18 free fermions in an octomino

· A · ·
B C D E
F G H ·

A to H are unit squares. Spinless fermions fill the lowest 18 levels λₙ of the continuum −∇² in their union, which has hard walls. Bound each level and the total energy. How evenly do they spread?

Bounds are rounded outwards (lower ones down, upper ones up). Gaps and percentages come from the printed bounds.

With area 8, the Li–Yau bound on the sum is 2π×18²/8 ≥ 254.4. Cutting the region into rectangles, and freeing each side that isn't entirely wall, lowers every level. A rectangle's levels are π² times the sum of (half-waves/length)² along x and y:

piece | size | hard on | levels/π²
A | 1×1 | left, right, top | 1 + (1/2)² = 5/4; 1 + (3/2)² = 13/4; too high: 2² + (1/2)² = 17/4
BCDFGH | 3×2 | left, bottom | (1/6)² + (1/4)² = 13/144; (1/2)² + (1/4)² = 5/16; (1/6)² + (3/4)² = 85/144; (5/6)² + (1/4)² = 109/144; (1/2)² + (3/4)² = 13/16; (5/6)² + (3/4)² = 181/144; (7/6)² + (1/4)² = 205/144; (1/6)² + (5/4)² = 229/144; (1/2)² + (5/4)² = 29/16; (7/6)² + (3/4)² = 277/144; (5/6)² + (5/4)² = 325/144; (3/2)² + (1/4)² = 37/16; (3/2)² + (3/4)² = 45/16; (7/6)² + (5/4)² = 421/144; (1/6)² + (7/4)² = 445/144; too high: (1/2)² + (7/4)² = 53/16
E | 1×1 | right, bottom, top | (1/2)² + 1 = 5/4; (3/2)² + 1 = 13/4; too high: (1/2)² + 2² = 17/4

Hard partitions raise every level:

piece | size | levels/π²
A, E | 1×1 | 1 + 1 = 2; too high: 1 + 2² = 5
BCDFGH | 3×2 | (1/3)² + (1/2)² = 13/36; (2/3)² + (1/2)² = 25/36; (1/3)² + 1 = 10/9; 1 + (1/2)² = 5/4; (2/3)² + 1 = 13/9; 1 + 1 = 2; (4/3)² + (1/2)² = 73/36; (1/3)² + (3/2)² = 85/36; (2/3)² + (3/2)² = 97/36; (4/3)² + 1 = 25/9; (5/3)² + (1/2)² = 109/36; 1 + (3/2)² = 13/4; (5/3)² + 1 = 34/9; (4/3)² + (3/2)² = 145/36; (1/3)² + 2² = 37/9; 2² + (1/2)² = 17/4; too high: (2/3)² + 2² = 40/9

Crouzeix–Raviart levels μₙ on triangles of diameter at most h give 1/λₙ ≤ 1/μₙ + (0.1893h)² (Liu). This proves λ₂₄ ≥ 48.4, which lets the Lehmann–Goerisch method turn 23 piecewise polynomial Ritz functions into lower bounds. Level by level, there are four lower bounds and two upper ones:

n | ≥ cut | ≥ enclosing 4×3 box | ≥ Liu | ≥ Lehmann | ≤ Ritz | ≤ partitioned
1 | 0.89 | 1.71 | 3.20 | 3.2185 | 3.2186 | 3.57
2 | 3.08 | 3.56 | 6.46 | 6.4923 | 6.4924 | 6.86
3 | 5.82 | 5.00 | 9.08 | 9.1660 | 9.1662 | 10.97
4 | 7.47 | 6.64 | 10.62 | 10.7026 | 10.7027 | 12.34
5 | 8.01 | 6.85 | 13.41 | 13.4915 | 13.4916 | 14.26
6 | 12.33 | 9.93 | 14.70 | 14.8039 | 14.8041 | 19.74
7 | 12.33 | 10.48 | 15.08 | 15.1922 | 15.1923 | 19.74
8 | 12.40 | 10.96 | 19.58 | 19.7392 | 19.7393 | 19.74
9 | 14.05 | 12.33 | 19.60 | 19.7655 | 19.7656 | 20.02
10 | 15.69 | 14.25 | 21.91 | 22.1487 | 22.1488 | 23.31
11 | 17.88 | 15.42 | 25.28 | 25.5652 | 25.5655 | 26.60
12 | 18.98 | 16.51 | 25.57 | 25.8853 | 25.8855 | 27.42
13 | 22.27 | 18.16 | 27.97 | 28.3596 | 28.3599 | 29.89
14 | 22.82 | 19.73 | 29.12 | 29.4647 | 29.4651 | 32.08
15 | 27.75 | 19.80 | 32.36 | 32.7964 | 32.7971 | 37.29
16 | 28.85 | 20.01 | 34.09 | 34.6290 | 34.6300 | 39.76
17 | 30.49 | 23.09 | 36.23 | 36.8942 | 36.8964 | 40.58
18 | 32.07 | 23.30 | 37.93 | 38.5318 | 38.5346 | 41.95

Below, bracketing sums the cut and partitioned columns, and the finer Liu row and the last row sum theirs. The other rows are separate runs. Rows with a polynomial degree use Lehmann–Goerisch and Ritz, on meshes that are plain or graded towards the re-entrant corners. Liu's totals are compared with the last upper bound.

method | size | total ≥ | total ≤ | gap/upper | time
bracketing | 3 and 3 pieces | 293 | 427 | 31% | –
Liu, h = 0.35 | 356 edges | 327.8 | – | 15% | 60 ms
Liu, h = 0.088 | 6032 edges | 382.1 | – | 1.2% | 1.2 s
degree 2 | 101 functions | no bound, as Ritz value 23 is 50.73 | 412.6 | – | 10 ms
degree 3 | 247 functions | 376 | 389 | 3.3% | 40 ms
degree 3, graded | 553 functions | 384.1 | 388.1 | 1.0% | 80 ms
degree 5, graded | 2471 functions | 386.8466 | 386.8557 | 0.0024% | 0.2 s

A uniform gas would have 2.25 particles per unit area. The trial determinant has these densities, uncertified:

   · 1.54    ·    ·
2.26 3.13 2.56 1.55
2.15 2.65 2.16    ·